Casimir inequalities for the spin-(½, ½, 3/2) Heisenberg diamond chain

Each cell n ∈ ℤ has spins aₙ, bₙ and cₙ of lengths ½, ½ and 3/2 (ħ = 1), and

H = Σₙ [aₙ·bₙ + aₙ·cₙ + bₙ·aₙ₊₁ + cₙ·aₙ₊₁ + 2 bₙ·cₙ].

Bound the ground-state energy per cell, e, in exact rationals by adding angular momenta.

Bounds and percentage ranges are rounded outwards (lower ends down, upper ends up), but a fraction's decimal after ≈ is rounded to the nearest. The gap and percentages come from the printed bounds.

Averaged over n, let x = ⟨aₙ·bₙ + bₙ·aₙ₊₁⟩/2, y = ⟨aₙ·cₙ + cₙ·aₙ₊₁⟩/2 and z = ⟨bₙ·cₙ⟩, so that e = 2x + 2y + 2z. A block here is two groups of spins, with one coupling inside each and one between them. The pairs in a group of total length A add up to [A(A + 1) − Σs(s + 1)]/2, and groups of lengths A ≥ B have a scalar product in [−B(A + 1), AB]. A block's lowest level, averaged over its images under the lattice's symmetries, is a linear inequality on the means, and a linear program combines these.

Single bonds give x ≥ −3/4, y ≥ −5/4 and z ≥ −5/4, so e ≥ −3/2 − 5/2 − 5/2 = −13/2 = −6.5.

Blocks of three spins:
- With a₁ + c₁ of length 1 or 2, 4 b₁·(a₁ + c₁) + a₁·c₁ is at least −4 − 5/4 = −21/4 or −6 + 3/4 = −21/4, so 4x + y + 4z ≥ −21/4 (the last optimum had −37/4).
- a₂·(c₁ + c₂) ≥ −½×(3 + 1), so y ≥ −1 (was −5/4).
Then e = (1/2)(4x + y + 4z) + (3/2)y ≥ −21/8 − 3/2 = −33/8 = −4.125. An optimal point is x = 1/8, y = −1, z = −19/16. Such blocks of four, five or six gain nothing in x, y and z alone.

Bring in the uncoupled p = ⟨bₙ·cₙ₊₁ + cₙ·bₙ₊₁⟩/2, q = ⟨bₙ·bₙ₊₁⟩ and r = ⟨cₙ·cₙ₊₁⟩, which must cancel in the end:
- With b₁ + c₁ + b₂ + c₂ of length 0, 1, 2, 3 or 4, 6 a₂·(b₁ + c₁ + b₂ + c₂) + b₁·c₁ + b₁·b₂ + b₁·c₂ + c₁·b₂ + c₁·c₂ + b₂·c₂ is at least −9/2, −19/2, −21/2, −21/2 or −19/2, so 12x + 12y + 2z + 2p + q + r ≥ −21/2.
- With b₁ + c₁ and b₂ + c₂ of lengths (1, 1), (1, 2), (2, 1) or (2, 2), −2 (b₁ + c₁)·(b₂ + c₂) + b₁·c₁ + 2 b₂·c₂ is at least −2 − 5/4 − 5/2 = −23/4, −4 − 5/4 + 3/2 = −15/4, −4 + 3/4 − 5/2 = −23/4 or −8 + 3/4 + 3/2 = −23/4, so 3z − 4p − 2q − 2r ≥ −23/4.
Then e = (1/6)(12x + 12y + 2z + 2p + q + r) + (17/12)z + (1/12)(3z − 4p − 2q − 2r) ≥ −7/4 − 85/48 − 23/48 = −4. An optimal point is x = 1/6, y = −11/12, z = −5/4, p = −3/28, q = −1/28, r = 5/4.

All two-group blocks of up to six among seven consecutive spins (ordered a₁, b₁, c₁, a₂, …), with 13 unknowns, stay at −4. The uncoupled p, q and r were picked with hindsight, by trying subsets of the means in this program's certificate.

From above, take products of blocks in which two groups at full length are coupled to their least total spin. The projection theorem gives the moments, and a bond between blocks has their product. Periods of 1, 2 and 3 cells were searched.
- Single spins, repeated every cell: point a₁, b₁ up and c₁ down. Then x = 1/4, y = −3/4 and z = −3/4, so e ≤ −5/2 = −2.5.
- Pairs, repeated every cell: couple c₁ with b₁ to total spin 1, pointing down, so that ⟨b₁·c₁⟩ = −5/4, ⟨cᶻ₁⟩ = −5/4 and ⟨bᶻ₁⟩ = 1/4; point a₁ up. Then x = 1/8, y = −5/8 and z = −5/4, so e ≤ −7/2 = −3.5.
- Up to five spins, repeated every cell: couple c₁ with a₁ + b₁ (spin 1) to total spin ½, pointing up, so that, for example, ⟨a₁·c₁⟩ = −5/4, ⟨cᶻ₁⟩ = 5/6 and ⟨aᶻ₁⟩ = −1/6. Then x = (1/4 + 1/36)/2 = 5/36, y = (−5/36 − 5/4)/2 = −25/36 and z = −5/4, so e ≤ −65/18 ≈ −3.6111.

Numerically, locally translation-invariant density matrices on 9 spins certify e ≥ −3.9626 (1 s for the best cluster tried), and a matrix-product state of bond dimension 32 certifies e ≤ −3.9540 (0.9 s). The gap between the rational bounds −4 and −65/18 is 0.389, about 9.8% of |e| ≈ 3.9540. By the numerical bounds, the rational lower bound's own error is 9 to 12% of that gap.

The matrix-product state has x = 0.182, y = −0.909, z = −1.250, p = −0.268, q = 0.054 and r = 1.338 (uncertified). Its excess over −4 is the sum of each inequality's slack times its multiplier:

inequality | slack | multiplier | product
12x + 12y + 2z + 2p + q + r ≥ −21/2 | 0.132 | 1/6 | 0.0220
z ≥ −5/4 | 0.000 | 17/12 | 0.0000
3z − 4p − 2q − 2r ≥ −23/4 | 0.288 | 1/12 | 0.0240

These products, from the rounded means, add up to 0.0460.

With coupling J on the z bonds, e = 2x + 2y + Jz. Keep to coupled pairs. Other blocks then matter too:
- a₂·(b₁ + c₁ + b₂ + c₂) ≥ −½×(4 + 1), so x + y ≥ −5/4.
- With b₁ + c₁ of length 1 or 2, 4 a₁·(b₁ + c₁) + b₁·c₁ is at least −4 − 5/4 = −21/4 or −6 + 3/4 = −21/4, so 4x + 4y + z ≥ −21/4.
- With a₁ + b₁ of length 0 or 1, 2 c₁·(a₁ + b₁) + 5 a₁·b₁ is at least 0 − 15/4 = −15/4 or −5 + 5/4 = −15/4, so 5x + 2y + 2z ≥ −15/4.

J | optimal x, y, z | e ≥
0 to 4/5 | −1/4, −1, −1/4 | −5/2 − (1/4)J
4/5 to 2 | 1/8, −1, −19/16 | −7/4 − (19/16)J
2 to 4 | 3/16, −1, −5/4 | −13/8 − (5/4)J